Casimir inequalities for a spin-½ Heisenberg strip with three sites, one square and three pentagons per cell

Each cell n ∈ ℤ has spins aₙ, bₙ and cₙ of length ½ (ħ = 1), and

H = Σₙ [2 (aₙ·bₙ + bₙ·cₙ₊₁ + cₙ·aₙ₊₂) + aₙ·cₙ + cₙ·aₙ₊₁].

Bound the ground-state energy per cell, e, in exact rationals by adding angular momenta.

Bounds and percentage ranges are rounded outwards (lower ends down, upper ends up), but a fraction's decimal after ≈ is rounded to the nearest. The gap and percentages come from the printed bounds.

Averaged over n, let x = ⟨aₙ·bₙ + bₙ·cₙ₊₁⟩/2, y = ⟨aₙ·cₙ⟩, z = ⟨cₙ·aₙ₊₁⟩ and u = ⟨cₙ·aₙ₊₂⟩, so that e = 4x + y + z + 2u. A block here is two groups of spins, with one coupling inside each and one between them. The pairs in a group of total length A add up to [A(A + 1) − Σs(s + 1)]/2, and groups of lengths A ≥ B have a scalar product in [−B(A + 1), AB]. A block's lowest level, averaged over its images under the lattice's symmetries, is a linear inequality on the means, and a linear program combines these.

Single bonds give x ≥ −3/4, y ≥ −3/4, z ≥ −3/4 and u ≥ −3/4, so e ≥ −3 − 3/4 − 3/4 − 3/2 = −6.

Blocks of three spins:
- b₁·(a₁ + c₂) ≥ −½×(1 + 1), so x ≥ −1/2 (the last optimum had −3/4).
- a₃·(c₁ + b₃) ≥ −½×(1 + 1), so x + u ≥ −1 (was −3/2).
- c₁·(a₁ + a₂) ≥ −½×(1 + 1), so y + z ≥ −1 (was −3/2).
Then e = 2x + 2(x + u) + (y + z) ≥ −1 − 2 − 1 = −4. An optimal point is x = −1/2, y = −1/2, z = −1/2, u = −1/2.

Blocks of four spins:
- a₃·(c₁ + b₃ + c₃) ≥ −½×(3/2 + 1), so x + y + u ≥ −5/4 (was −3/2).
- a₃·(c₁ + c₂ + b₃) ≥ −½×(3/2 + 1), so x + z + u ≥ −5/4 (was −3/2).
Then e = 2x + (x + y + u) + (x + z + u) ≥ −1 − 5/4 − 5/4 = −7/2 = −3.5. An optimal point is x = −1/2, y = −3/8, z = −3/8, u = −3/8. Such blocks of five or six gain nothing in x, y, z and u alone.

Bring in the uncoupled p = ⟨aₙ·aₙ₊₁ + cₙ·cₙ₊₁⟩/2, q = ⟨aₙ·cₙ₊₁⟩ and r = ⟨aₙ·aₙ₊₂ + cₙ·cₙ₊₂⟩/2, which must cancel in the end:
- (a₁ + b₁ + c₂)² ≥ 3/4 (spin ½ or more) puts its three pairs' sum at or above (3/4 − 3×3/4)/2, so 2x + q ≥ −3/4.
- With c₁ + a₃ of length 0 or 1, (c₁ + a₃)·(a₁ + a₂ + c₂ + c₃) + 3 c₁·a₃ is at least 0 − 9/4 = −9/4 or −3 + 3/4 = −9/4, so 2y + 2z + 3u + 2p + 2r ≥ −9/4.
- With a₁ + c₁ of length 0 or 1, −2 c₂·(a₁ + c₁) + a₁·c₁ is at least 0 − 3/4 = −3/4 or −1 + 1/4 = −3/4, so y − 2p − 2q ≥ −3/4.
- With c₂ + a₃ of length 0 or 1, −2 a₁·(c₂ + a₃) + c₂·a₃ is at least 0 − 3/4 = −3/4 or −1 + 1/4 = −3/4, so z − 2q − 2r ≥ −3/4.
Then e = (1/3)x + (x + u) + (4/3)(2x + q) + (1/3)(2y + 2z + 3u + 2p + 2r) + (1/3)(y − 2p − 2q) + (1/3)(z − 2q − 2r) ≥ −1/6 − 1 − 1 − 3/4 − 1/4 − 1/4 = −41/12 ≈ −3.4167. An optimal point is x = −1/2, y = −1/6, z = −1/4, u = −1/2, p = 1/24, q = 1/4, r = 0.

Bring in the uncoupled t = ⟨bₙ·aₙ₊₃ + cₙ·bₙ₊₂⟩/2, which must cancel in the end:
- With c₁ + a₃ of length 0 or 1, (c₁ + a₃)·(a₂ + c₂ + b₃ + c₃) + 3 c₁·a₃ is at least 0 − 9/4 = −9/4 or −3 + 3/4 = −9/4, so x + y + 2z + 3u + 2p + r + t ≥ −9/4.
- With c₁ + a₃ of length 0 or 1, (c₁ + a₃)·(a₁ + a₂ + b₃ + c₃) + 3 c₁·a₃ is at least 0 − 9/4 = −9/4 or −3 + 3/4 = −9/4, so x + 2y + z + 3u + p + 2r + t ≥ −9/4.
- c₁·b₃ ≤ ½×½, so t ≤ 1/4.
Then e = (2/9)x + (2/9)(x + y + 2z + 3u + 2p + r + t) + (2/9)(x + 2y + z + 3u + p + 2r + t) + (2/3)(x + u) + (4/3)(2x + q) + (1/3)(y − 2p − 2q) + (1/3)(z − 2q − 2r) − (4/9)t ≥ −1/9 − 1/2 − 1/2 − 2/3 − 1 − 1/4 − 1/4 − 1/9 = −61/18 ≈ −3.3889. An optimal point is x = −1/2, y = −7/36, z = −7/36, u = −1/2, p = 1/36, q = 1/4, r = 1/36, t = 1/4.

All two-group blocks of up to six among nine consecutive spins (ordered a₁, b₁, c₁, a₂, …), with 17 unknowns, give e ≥ −3.2397 from 14 inequalities, a separate certificate that is not printed. The uncoupled p, q, r and t were picked with hindsight, by trying subsets of the means in this program's certificate.

From above, take products of blocks in which two groups at full length are coupled to their least total spin. The projection theorem gives the moments, and a bond between blocks has their product. Periods of 1, 2 and 3 cells were searched.
- Single spins, repeated every two cells: point a₁, b₂, c₂ up and b₁, c₁, a₂ down. Then x = −1/4, y = −1/4, z = 1/4 and u = −1/4, so e ≤ −3/2 = −1.5.
- Pairs, repeated every two cells: couple b₁ with c₂ to a singlet, so that ⟨b₁·c₂⟩ = −3/4; likewise c₁ with a₃; likewise a₂ with b₂. Then x = (2×0 − 2×3/4)/4 = −3/8, y = 0, z = 0 and u = (−3/4 + 0)/2 = −3/8, so e ≤ −9/4 = −2.25.
- Up to five spins: nothing lower was found.

Numerically, locally translation-invariant density matrices on 11 spins certify e ≥ −2.881 (1 s for the best cluster tried), and a matrix-product state of bond dimension 32 certifies e ≤ −2.703 (1 s). The gap between the rational bounds −3.2397 (from all two-group blocks) and −9/4 is 0.990, about 37% of |e| ≈ 2.703. By the numerical bounds, the rational lower bound's own error is 36 to 55% of that gap.

The matrix-product state has x = −0.4322, y = −0.0998, z = −0.0349, u = −0.4199, p = −0.0011, q = 0.1667, r = 0.0443 and t = 0.1718 (uncertified). Its excess over −61/18, which includes its own error, is the sum of each inequality's slack times its multiplier:

inequality | slack | multiplier | product
x ≥ −1/2 | 0.0678 | 2/9 | 0.0151
x + y + 2z + 3u + 2p + r + t ≥ −9/4 | 0.6024 | 2/9 | 0.1339
x + 2y + z + 3u + p + 2r + t ≥ −9/4 | 0.5829 | 2/9 | 0.1295
x + u ≥ −1 | 0.1479 | 2/3 | 0.0986
2x + q ≥ −3/4 | 0.0523 | 4/3 | 0.0697
y − 2p − 2q ≥ −3/4 | 0.3190 | 1/3 | 0.1063
z − 2q − 2r ≥ −3/4 | 0.2931 | 1/3 | 0.0977
t ≤ 1/4 | 0.0782 | 4/9 | 0.0348

These products, from the rounded means, add up to 0.6856.

With coupling J on the x and u bonds, e = 2Jx + y + z + Ju. Keep to coupled pairs. Other blocks then matter too:
- a₂·(c₁ + b₂ + c₂) ≥ −½×(3/2 + 1), so x + y + z ≥ −5/4.
- c₁·(a₁ + a₂ + a₃) ≥ −½×(3/2 + 1), so y + z + u ≥ −5/4.
- a₃·(c₁ + c₂ + b₃ + c₃) ≥ −½×(2 + 1), so x + y + z + u ≥ −3/2.

J | optimal x, y, z, u | e ≥
0 to 1/2 | −1/4, −3/4, −1/4, −1/4 | −1 − (3/4)J
1/2 to 1 | −1/2, −1/2, −1/4, −1/4 | −3/4 − (5/4)J
1 to 4 | −1/2, −1/4, −1/4, −1/2 | −1/2 − (3/2)J